Quantum Max Cut on a graph with 12 vertices and 20 edges

On 12 qubits, hᵢⱼ = (1 − SWAPᵢⱼ)/2 projects on a singlet. Bound the top eigenvalue λ of Σ hᵢⱼ over the 20 edges 1–2, 1–6, 1–11, 2–3, 2–9, 3–4, 3–7, 3–8, 4–5, 4–9, 5–6, 5–11, 6–7, 6–12, 7–8, 8–9, 9–10, 10–11, 10–12, 11–12.

Bounds are rounded outwards (lower ones down, upper ones up). Percentages come from the printed bounds, and the share of λ that the matching achieves is rounded down.

Any state's score bounds λ from below. A maximum cut, {1,3,5,7,9,12} | {2,4,6,8,10,11}, misses 3–7, 10–11, and scores 18/2 as a product state. Singlets on the matching 1–11, 2–3, 4–5, 6–12, 7–8, 9–10 leave 1/4 on the other edges, and score 6 + 14/4 = 9.5.

From above, a star of d edges has Σh ≤ (d+1)/2, so the positive parts of 2⟨h⟩ − 1 form a fractional matching. Its dual, yᵢ + yⱼ ≥ 1 with y = 1/2 on every vertex, gives λ ≤ (20 + 6)/2 = 13.

Squares of Hermitian operators are nonnegative, and expand by h² = h and {hᵢⱼ, hᵢₖ} = (hᵢⱼ + hᵢₖ − hⱼₖ)/2. Images are under the 4 symmetries generated by (1 2)(3 11)(4 5)(6 9)(7 10)(8 12) and (1 4)(2 5)(3 11)(6 9)(7 10)(8 12).
  (9 − 5(h₁,₂ + h₁,₁₁) − 3h₁,₆)² = 81 − 45(h₁,₂ + h₁,₁₁) − 30h₁,₆ − 7.5(h₂,₆ + h₆,₁₁) − 12.5h₂,₁₁, weight 10, 4 images
  (10 − 3(h₁,₆ + h₅,₆) − 5(h₆,₇ + h₆,₁₂))² = 100 − 31.5(h₁,₆ + h₅,₆) − 47.5(h₆,₇ + h₆,₁₂) − 4.5h₁,₅ − 7.5(h₁,₇ + h₁,₁₂ + h₅,₇ + h₅,₁₂) − 12.5h₇,₁₂, weight 19, 2 images
  (3 − 2(h₁,₁₁ + h₅,₁₁))² = 9 − 6(h₁,₁₁ + h₅,₁₁) − 2h₁,₅, weight 75, 2 images
  (3 − 2(h₃,₇ + h₃,₈ + h₇,₈))² = 9 − 6(h₃,₇ + h₃,₈ + h₇,₈), weight 150, 2 images
The weighted sum is ≥ 0, with constant 4×10×81 + 2×19×100 + 2×75×9 + 2×150×9 = 11090. Dropping non-edges, each coefficient of −h should reach 900:
  1–2, 4–5: 2×10×45 = 900
  1–6, 2–9, 4–9, 5–6: 10×30 + 19×31.5 = 898.5, short by 1.5 each
  1–11, 2–3, 3–4, 5–11: 10×45 + 75×6 = 900
  3–7, 10–11: 150×6 = 900
  3–8, 11–12: 150×6 = 900
  6–7, 9–10: 19×47.5 = 902.5
  6–12, 8–9: 19×47.5 = 902.5
  7–8, 10–12: 150×6 = 900
Since h ≤ 1, λ ≤ (11090 + 6)/900 < 12.3289.

Diagonalization certifies 11.50558 ≤ λ ≤ 11.50559. Measured from the lower end, the stars are 13% off and these squares 7.2%. At level k of a hierarchy, a semidefinite program finds the best sum of squares of degree-k polynomials in Paulis or swaps:
  Pauli level 1 (27 moments): λ ≤ 17.0127, 48% off
  swap level 1 (488 moments, 0.2 s): λ ≤ 11.7177, 1.8% off
  Pauli level 2 (488 moments, 0.3 s): λ ≤ 11.5727, 0.58% off
  swap level 1 plus products of two edges (2236 moments, 7 s): λ ≤ 11.50561, <0.001% off

Uncertified ⟨h⟩ at swap level 1 (in brackets, the top eigenstate), for one edge of each symmetry class: 0.66 (0.62) on 1–2, 0.56 (0.58) on 1–6, 0.69 (0.68) on 1–11, 0.20 (0.09) on 3–7, 0.50 (0.55) on 3–8, 0.66 (0.64) on 6–7, 0.60 (0.57) on 6–12, 0.74 (0.75) on 7–8.

Total spin 6 scores 0. For each lower total spin S, the top eigenvalue, and its bound from swap level 1 with ⟨hS²⟩ = S(S+1)⟨h⟩ imposed:
  S = 5, irrep [11,1], dimension 12 − 1 = 11: x/2 ≈ 3.183, where x⁴ − 16x³ + 88x² − 188x + 116 = 0; bound 3.295
  S = 4, irrep [10,2], dimension 66 − 12 = 54: 6.138; bound 6.387
  S = 3, irrep [9,3], dimension 220 − 66 = 154: 8.326; bound 8.782
  S = 2, irrep [8,4], dimension 495 − 220 = 275: 10.284; bound 10.482
  S = 1, irrep [7,5], dimension 792 − 495 = 297: 11.067; bound 11.401
  S = 0, irrep [6,6], dimension 924 − 792 = 132: 11.506; bound 11.708
Only S = 0 has a bound reaching λ.

By the printed squares alone, the matching achieves 9.5/12.3289 ≥ 77.0% of λ.